CH₃⁸⁺ as a trapezoid: a lower bound from the local energy, built term by term

An electron moves around these fixed nuclei, with positions (x, y, z) in bohr:
  1: charge 6 at (−0.002, 0.003, 0)
  2: charge 1 at (−0.002, −0.277, 0)
  3: charge 1 at (0.242, 0.143, 0)
  4: charge 1 at (0.242, −0.417, 0)
E is the ground-state energy. In atomic units, without the constant repulsion between the nuclei, H = −∇²/2 + V, where V is the sum over the nuclei of −(charge)/(distance from the nucleus). Write Δ for ∇².
A variational calculation with many Gaussians gives E ≈ −26.755 (computed). The task is to prove a lower bound without a basis set.

Terms that are alike share a coefficient, and are written as sums:
  Σ is over all the nuclei
  Σ_A is over nucleus 1
  Σ_B is over nucleus 2
  Σ_C is over nucleus 3
  Σ_D is over nucleus 4
  Σ_K is over the pair (1, 2), 0.28 apart
  Σ_M is over the pair (2, 4), 0.28 apart
  Σ_N is over the pair (3, 4), 0.56 apart
Inside a sum, a is the electron's distance from the first nucleus and b from the second. So |∇a| = 1 and Δa = 2/a, and c = ∇a·∇b is the cosine of the angle between the directions to the two nuclei. Also r² = x² + y² + z².

The local energy of φ = exp(−S) is
  W = Hφ/φ = V + ΔS/2 − |∇S|²/2.
For any state ψ, integration by parts gives ⟨ψ|H − W|ψ⟩ = ∫|∇ψ − ψ∇φ/φ|²/2 ≥ 0, so E ≥ inf W (Barta's inequality). Here S must be finite inside the region. It may have cusps, but no kink across a surface, which would add a delta function to W. W is concave in the coefficients of S, so optimizing them is a convex problem with one constraint for each configuration, and only a few constraints are active. Adding a multiple of f to S changes W at the rate Δf/2 − ∇S·∇f. It can raise the best bound by at most its coefficient times the sum of these rates, weighted by the active constraints' Lagrange multipliers. Limits are for ε → 0⁺. Where W diverges, the constraint is that its leading coefficient is not negative, and the rates are those of that coefficient. The rates use the printed coefficients. Multipliers and optimized values are only computed. The multipliers add up to 1, apart from those where W diverges, and negligible ones are left out. “Proved” means that W ≥ the bound was verified for all configurations by interval arithmetic on boxes, with 1/r as a coordinate far away, and with each pole bounded through its coefficient. Proved bounds are rounded down, and the gaps and their percentages come from the bounds and E as printed.

Start with S = α Σ_A(a) + β Σ_B(a) + γ Σ_C(a) + δ Σ_D(a), a product of orbitals on all the nuclei. W's poles at the nuclei must not be negative, so α ≥ 6, β ≥ 1, γ ≥ 1 and δ ≥ 1. But far away all the ∇a are parallel, so |∇S|² tends to at least 81, and the best bound is only −81/2. S needs each cusp only near its own nucleus.

Each new term comes from a scan of simple ones, with additive constants sized from the variational calculation. Every candidate in turn is added, with all the coefficients roughly optimized, and one is picked by how close its bound comes to the computed E, with a penalty for a long formula. The other candidates shown are sampled afterwards, favouring those that gain, but leaving out any that beat it or nearly tie. Pairs of the candidates shown are tried too, though some may be skipped. A pair is kept only if it looks clearly better than those tried that include the term picked and have no tiny coefficient. The search also tries dropping a term that it added earlier, or changing any additive constant in it. These tries are reported only when they are adopted.

Round 1. About 410 candidates are tried for a term ηf, including these:
  f = x/(0.05 + r²), Δf = 8r²x/(0.05 + r²)³ − 10x/(0.05 + r²)².
  f = ln(10 Σ_A(exp(−3a)) + Σ_B(exp(−3a)) + Σ_C(exp(−3a)) + Σ_D(exp(−3a))).
  f = x/(0.01 + r²), Δf = 8r²x/(0.01 + r²)³ − 10x/(0.01 + r²)².
  f = Σ_M(b/(0.05 + a)), Δf = Σ_M(2/(b(0.05 + a)) − 2b/(a(0.05 + a)²) − 2c/(0.05 + a)² + 2b/(0.05 + a)³).
  f = Σ_D(a²/(0.5 + a)), Δf = Σ_D(6/(0.5 + a) − 6a/(0.5 + a)² + 2a²/(0.5 + a)³).
With all the coefficients optimized again:
  f | best η | bound
  x/(0.05 + r²) | no gain (meaning under about 1% of what is left to gain)
  ln(10 Σ_A(exp(−3a)) + Σ_B(exp(−3a)) + Σ_C(exp(−3a)) + Σ_D(exp(−3a))) | −1.7 | −27.3
  x/(0.01 + r²) | no gain
  Σ_M(b/(0.05 + a)) | −0.020 | −36.5
  Σ_D(a²/(0.5 + a)) | −0.18 | −39.2
Keep ln(10 Σ_A(exp(−3a)) + Σ_B(exp(−3a)) + Σ_C(exp(−3a)) + Σ_D(exp(−3a))), so that S = α Σ_A(a) + β Σ_B(a) + γ Σ_C(a) + δ Σ_D(a) + η ln(10 Σ_A(exp(−3a)) + Σ_B(exp(−3a)) + Σ_C(exp(−3a)) + Σ_D(exp(−3a))).
With η = −1.7, δ = −0.07, γ = 0.14, β = 0.2 and α = 1.46, E ≥ −27.33 is proved, which leaves a gap of 0.58 to the computed E.
At the optimum, the active constraints are:
  (1) (0.08, −0.04, 0.17), 0.19 from nucleus 1: multiplier 0.61
  (2) (−0.089, 0.056, 0), 0.10 from nucleus 1: multiplier 0.3
  (3) (−0.02, −0.34, 0), 0.066 from nucleus 2: multiplier 0.06
  (4) (0.3, 0.17, 0), 0.064 from nucleus 3: multiplier 0.03

Round 2. About 400 candidates are tried for a term ζf, including these:
  f = Σ_K((a − b)³), Δf = Σ_K(−6a²/b + 30a + 6b²/a − 30b − 12ac + 12bc).
  f = y/√(0.01 + r²), Δf = 3r²y/((0.01 + r²)²√(0.01 + r²)) − 5y/((0.01 + r²)√(0.01 + r²)).
  f = ln(Σ(1/(1 + a)²)), for which, with m for the sum, ∇m = Σ((−2/(1 + a)³)∇a), Δm = Σ(6/(1 + a)⁴ − 4/(a(1 + a)³)) and Δf = Δm/m − |∇m|²/m².
  f = Σ_K(ln(0.01 + ab)), Δf = Σ_K(2a/(b(0.01 + ab)) + 2b/(a(0.01 + ab)) + 2c/(0.01 + ab) − a²/(0.01 + ab)² − b²/(0.01 + ab)² − 2abc/(0.01 + ab)²).
  f = Σ_N((a − b)²), Δf = Σ_N(12 − 4a/b − 4b/a − 4c).
  f = Σ_K(ln(0.01 + (a − b)²)), Δf = Σ_K(4(a − b)/(a(0.01 + (a − b)²)) − 4(a − b)/(b(0.01 + (a − b)²)) + 4(1 − c)/(0.01 + (a − b)²) + 8(a − b)²(c − 1)/(0.01 + (a − b)²)²).
  f = ln(Σ(1/(0.5 + a))), for which, with m for the sum, ∇m = Σ((−1/(0.5 + a)²)∇a), Δm = Σ(2/(0.5 + a)³ − 2/(a(0.5 + a)²)) and Δf = Δm/m − |∇m|²/m².
With all the coefficients optimized again:
  f | rates at (1), (2), (3), (4) | weighted sum | best ζ | bound
  Σ_K((a − b)³) | −0.42, 0.49, −2.8, −0.081 | −0.28 | −0.14 | −27.28
  y/√(0.01 + r²) | 5.4, −43, 9.8, −5.2 | −9.2 | −0.0048 | −27.28
  ln(Σ(1/(1 + a)²)) | 0.87, 1.1, −4.5, −2.8 | 0.51 | 0.34 | −27.13
  Σ_K(ln(0.01 + ab)) | −16, −7.8, 39, −23 | −10 | −0.0024 | −27.28
  Σ_N((a − b)²) | 2.5, 0.034, −3.2, −11 | 1.0 | 0.10 | −27.24
  Σ_K(ln(0.01 + (a − b)²)) | 8.5, −42, −79, −5.9 | −12 | no gain
  ln(Σ(1/(0.5 + a))) | 0.94, 1.1, −3.8, −2.4 | 0.60 | 0.40 | −27.09
Keep ln(Σ(1/(0.5 + a))), so that S = α Σ_A(a) + β Σ_B(a) + γ Σ_C(a) + δ Σ_D(a) + η ln(10 Σ_A(exp(−3a)) + Σ_B(exp(−3a)) + Σ_C(exp(−3a)) + Σ_D(exp(−3a))) + ζ ln(Σ(1/(0.5 + a))).
With ζ = 0.4, η = −2.1, δ = 0.01, γ = 0.205, β = 0.235 and α = 0.61, E ≥ −27.1 is proved, which leaves a gap of 0.35.
At the optimum, the active constraints are:
  (1) (0.035, −0.055, 0.193), 0.20 from nucleus 1: multiplier 0.82
  (2) (−0.06, 0.03, 0), 0.064 from nucleus 1: multiplier 0.15
  (3) (−0.3/ε, 1/ε, 0.1/ε), far away: multiplier 0.03
  (4) (0.242 + ε, 0.143, 0), on nucleus 3: εW → γ − 0.525η − 0.764ζ − 1 (to three digits), multiplier 1.1
  (5) (ε − 0.002, −0.277, 0), on nucleus 2: εW → β − 0.502η − 0.717ζ − 1 (to three digits), multiplier 0.11

Round 3. About 390 candidates are tried for a term κf, including these:
  f = Σ_A(ln(0.1 + a²)), Δf = Σ_A(6/(0.1 + a²) − 4a²/(0.1 + a²)²).
  f = y/√(0.05 + r²), Δf = 3r²y/((0.05 + r²)²√(0.05 + r²)) − 5y/((0.05 + r²)√(0.05 + r²)).
  f = 1/Σ(a), for which, with m for the sum, ∇m = Σ((1)∇a), Δm = Σ(2/a) and Δf = 2|∇m|²/m³ − Δm/m².
  f = xy/(0.01 + r²)², Δf = 24r²xy/(0.01 + r²)⁴ − 28xy/(0.01 + r²)³.
  f = y/√(0.1 + r²), Δf = 3r²y/((0.1 + r²)²√(0.1 + r²)) − 5y/((0.1 + r²)√(0.1 + r²)).
With all the coefficients optimized again:
  f | rates at (1), (2), (3), (4), (5) | weighted sum | best κ | bound
  Σ_A(ln(0.1 + a²)) | −1.0, 20, 0, 0, 0 | 2.2 | 0.0049 | −27.08
  y/√(0.05 + r²) | 5.6, −17, 0, 0, 0 | 2.0 | no gain
  1/Σ(a) | 3.9, 3.3, 0, −0.57, −0.91 | 3.0 | 0.029 | −27.02
  xy/(0.01 + r²)² | 23, 6700, 0, 0, 0 | 1000 | 0.000026 | −27.08
  y/√(0.1 + r²) | 4.4, −11, 0, 0, 0 | 2.0 | 0.0077 | −27.08
Keep 1/Σ(a), so that S = α Σ_A(a) + β Σ_B(a) + γ Σ_C(a) + δ Σ_D(a) + η ln(10 Σ_A(exp(−3a)) + Σ_B(exp(−3a)) + Σ_C(exp(−3a)) + Σ_D(exp(−3a))) + ζ ln(Σ(1/(0.5 + a))) + κ/Σ(a).
With κ = 0.03, ζ = 0.33, η = −2.01, δ = 0.02, γ = 0.215, β = 0.256 and α = 0.83, E ≥ −27.02 is proved, which leaves a gap of 0.27.
At the optimum, the active constraints with the largest multipliers, apart from those where W diverges, are:
  (1) (0, −0.03, 0.23), 0.23 from nucleus 1: multiplier 0.35
  (2) (−0.1, 0.06, 0), 0.11 from nucleus 1: multiplier 0.34
  (3) (0.15, −0.09, 0), 0.18 from nucleus 1: multiplier 0.28
  (4) (−0.3/ε, 1/ε, 0.1/ε), far away: multiplier 0.03

Round 4. About 390 candidates are tried for a term νf, including these:
  f = Σ_K((a − b)³).
  f = Σ_K(ab/(0.5 + a + b)), Δf = Σ_K(2a/(b(0.5 + a + b)) + 2b/(a(0.5 + a + b)) + 2c/(0.5 + a + b) − 2a(2 + c)/(0.5 + a + b)² − 2b(2 + c)/(0.5 + a + b)² + 4ab(1 + c)/(0.5 + a + b)³).
  f = Σ_M(b/(0.5 + a)), Δf = Σ_M(2/(b(0.5 + a)) − 2b/(a(0.5 + a)²) − 2c/(0.5 + a)² + 2b/(0.5 + a)³).
  f = ln(0.01 + r²), Δf = 6/(0.01 + r²) − 4r²/(0.01 + r²)².
  f = ln(0.03 Σ_A(exp(−8a)) + Σ_B(exp(−8a)) + Σ_C(exp(−8a)) + Σ_D(exp(−8a))).
  f = ln(Σ_A(exp(−6a)) + Σ_B(exp(−6a)) + 2 Σ_C(exp(−6a)) + Σ_D(exp(−6a))).
With all the coefficients optimized again:
  f | best ν | bound
  Σ_K((a − b)³) | −0.054 | −27.012
  Σ_K(ab/(0.5 + a + b)) | no gain
  Σ_M(b/(0.5 + a)) | no gain
  ln(0.01 + r²) | −0.0037 | −27.009
  ln(0.03 Σ_A(exp(−8a)) + Σ_B(exp(−8a)) + Σ_C(exp(−8a)) + Σ_D(exp(−8a))) | 0.0083 | −26.953
  ln(Σ_A(exp(−6a)) + Σ_B(exp(−6a)) + 2 Σ_C(exp(−6a)) + Σ_D(exp(−6a))) | 0.032 | −26.961
Keep ln(0.03 Σ_A(exp(−8a)) + Σ_B(exp(−8a)) + Σ_C(exp(−8a)) + Σ_D(exp(−8a))), so that S = α Σ_A(a) + β Σ_B(a) + γ Σ_C(a) + δ Σ_D(a) + η ln(10 Σ_A(exp(−3a)) + Σ_B(exp(−3a)) + Σ_C(exp(−3a)) + Σ_D(exp(−3a))) + ζ ln(Σ(1/(0.5 + a))) + κ/Σ(a) + ν ln(0.03 Σ_A(exp(−8a)) + Σ_B(exp(−8a)) + Σ_C(exp(−8a)) + Σ_D(exp(−8a))).
With ν = 0.008, κ = 0.03, ζ = 0.3, η = −2.1, δ = 0.01, γ = 0.21, β = 0.265 and α = 0.572, E ≥ −26.96 is proved, which leaves a gap of 0.21.

Round 5. About 360 candidates are tried for a term τf, including these:
  f = Σ_N(ln(0.1 + (a − b)²)), Δf = Σ_N(4(a − b)/(a(0.1 + (a − b)²)) − 4(a − b)/(b(0.1 + (a − b)²)) + 4(1 − c)/(0.1 + (a − b)²) + 8(a − b)²(c − 1)/(0.1 + (a − b)²)²).
  f = 1/(0.05 + r²), Δf = 8r²/(0.05 + r²)³ − 6/(0.05 + r²)².
  f = Σ_N(a/(0.2 + b)), Δf = Σ_N(2/(a(0.2 + b)) − 2a/(b(0.2 + b)²) − 2c/(0.2 + b)² + 2a/(0.2 + b)³).
  f = Σ_M((a − b)⁴), Δf = Σ_M(8(a − b)³/a − 8(a − b)³/b + 24(1 − c)(a − b)²).
  f = ln(Σ_A(exp(−8a)) + Σ_B(exp(−8a)) + Σ_C(exp(−8a)) + 2 Σ_D(exp(−8a))).
  f = x²/(0.1 + r²), Δf = 2/(0.1 + r²) − 14x²/(0.1 + r²)² + 8r²x²/(0.1 + r²)³.
With all the coefficients optimized again:
  f | best τ | bound
  Σ_N(ln(0.1 + (a − b)²)) | 0.0055 | −26.922
  1/(0.05 + r²) | 0.00050 | −26.931
  Σ_N(a/(0.2 + b)) | 0.018 | −26.948
  Σ_M((a − b)⁴) | 0.10 | −26.951
  ln(Σ_A(exp(−8a)) + Σ_B(exp(−8a)) + Σ_C(exp(−8a)) + 2 Σ_D(exp(−8a))) | 0.013 | −26.942
  x²/(0.1 + r²) | no gain
Keep Σ_N(ln(0.1 + (a − b)²)), so that S = α Σ_A(a) + β Σ_B(a) + γ Σ_C(a) + δ Σ_D(a) + η ln(10 Σ_A(exp(−3a)) + Σ_B(exp(−3a)) + Σ_C(exp(−3a)) + Σ_D(exp(−3a))) + ζ ln(Σ(1/(0.5 + a))) + κ/Σ(a) + ν ln(0.03 Σ_A(exp(−8a)) + Σ_B(exp(−8a)) + Σ_C(exp(−8a)) + Σ_D(exp(−8a))) + τ Σ_N(ln(0.1 + (a − b)²)).
With τ = 0.005, ν = 0.006, κ = 0.03, ζ = 0.32, η = −2.1, δ = 0, γ = 0.222, β = 0.252 and α = 0.585, E ≥ −26.927 is proved, which leaves a gap of 0.17.

In all, S = 0.585 Σ_A(a) + 0.252 Σ_B(a) + 0.222 Σ_C(a) − 2.1 ln(10 Σ_A(exp(−3a)) + Σ_B(exp(−3a)) + Σ_C(exp(−3a)) + Σ_D(exp(−3a))) + 0.32 ln(Σ(1/(0.5 + a))) + 0.03/Σ(a) + 0.006 ln(0.03 Σ_A(exp(−8a)) + Σ_B(exp(−8a)) + Σ_C(exp(−8a)) + Σ_D(exp(−8a))) + 0.005 Σ_N(ln(0.1 + (a − b)²))
gives E ≥ −26.927. The gap is 0.64% of the binding energy, −E.